A particle in a convex heptagon

The vertices are A(0, 0), B(1, 0), C(6, 1), D(7, 2), E(7, 5), F(2, 3) and G(0, 1). Bound the lowest eigenvalue λ of the continuum −∇² with hard walls.

Bounds are rounded outwards (lower ones down, upper ones up), and mean energies are rounded up. Gaps and errors come from the printed bounds.

Each side has a linear function d that vanishes on it, and a point's distance from it is d/|∇d|.

side | function | length | value at (4, 2) | length/distance
AB | d₁ = y | 1 | 2 | 1/2
BC | d₂ = 5y + 1 − x | √26 | 7 | 26/7
CD | d₃ = y + 5 − x | √2 | 3 | 2/3
DE | d₄ = 7 − x | 3 | 3 | 1
EF | d₅ = 2x + 11 − 5y | √29 | 9 | 29/9
FG | d₆ = x + 1 − y | 2√2 | 3 | 4/3
GA | d₇ = x | 1 | 4 | 1/4

The area is S = 20, the perimeter P = 19.727, and the last column adds up to Q = 10.687. As 3d₂ + 5d₃ + 4d₅ = 72, the inradius is R ≤ 72/(3√26 + 5√2 + 4√29) ≤ 1.640. With j = 2.4048255… the first zero of J₀, the classical inequalities for convex regions give:

name | inequality | bound
Hersch | λ ≥ (π/2R)² | 0.9173
Makai | λ ≥ (πP/4S)² | 0.6001
Faber–Krahn | λ ≥ πj²/S | 0.9084
Pólya–Szegő | λ ≤ j²Q/2S | 1.546
Pólya | λ ≤ (πP/2S)² | 2.401

Next, |∇ψ|² = (1/10)(∂xψ − 3∂yψ)² + (1/10)(3∂xψ + ∂yψ)². The longest chords in these directions are (18/17)×(1, −3) (between C and (84/17, 71/17)) and (7/3)×(3, 1) (between G and (7, 10/3)). On a chord t×v, the squared derivative along v costs at least π²/t², so λ ≥ π²(289/3240 + 9/490) ≥ 1.061.

Barta's bound is the infimum of −∇²φ/φ for a positive φ. With φ = d₂ d₄^0.9 d₅ d₇^0.9 that ratio is

0.09/d₄² + 0.09/d₇² − 1.8/(d₂d₄) + 54/(d₂d₅) + 1.8/(d₂d₇) + 3.6/(d₄d₅) + 1.62/(d₄d₇) − 3.6/(d₅d₇).

Exact Bernstein coefficients on 16 triangles show it to be at least 0.984. At (4.9, 2.3), where d = (2.3, 7.6, 2.4, 2.1, 9.3, 3.6, 4.9), it is 0.9865. This bound is at least as good as Hersch's.

Crouzeix–Raviart elements prove λ₂ ≥ 2.12, so Temple's bound is mean − variance/(2.12 − mean). The trial states are d₁d₂d₃d₄d₅d₆d₇ times a polynomial. The mean energy and variance below belong to the polynomial that is best for Temple, and Rayleigh's upper bound has its own.

degree | terms | mean | variance | Temple | Rayleigh | gap/Rayleigh | time
0 | 1 | 1.659 | 1.72 | no bound | 1.659 | – | 6 ms
1 | 3 | 1.467 | 1.27 | no bound | 1.445 | – | 7 ms
2 | 6 | 1.434 | 0.797 | 0.272 | 1.365 | 80% | 10 ms
4 | 15 | 1.385 | 0.558 | 0.625 | 1.333 | 53% | 20 ms
6 | 28 | 1.370 | 0.364 | 0.884 | 1.327 | 33% | 30 ms
8 | 45 | 1.366 | 0.285 | 0.988 | 1.3244 | 25% | 50 ms

Lehmann–Goerisch with 981 quintic finite-element functions gives 1.322845 ≤ λ ≤ 1.322848. Measured from the latter, Temple's error at degree 8 is about 220 times Rayleigh's. At B, with 168.7°, ψ grows as r^1.07, but these polynomials as r².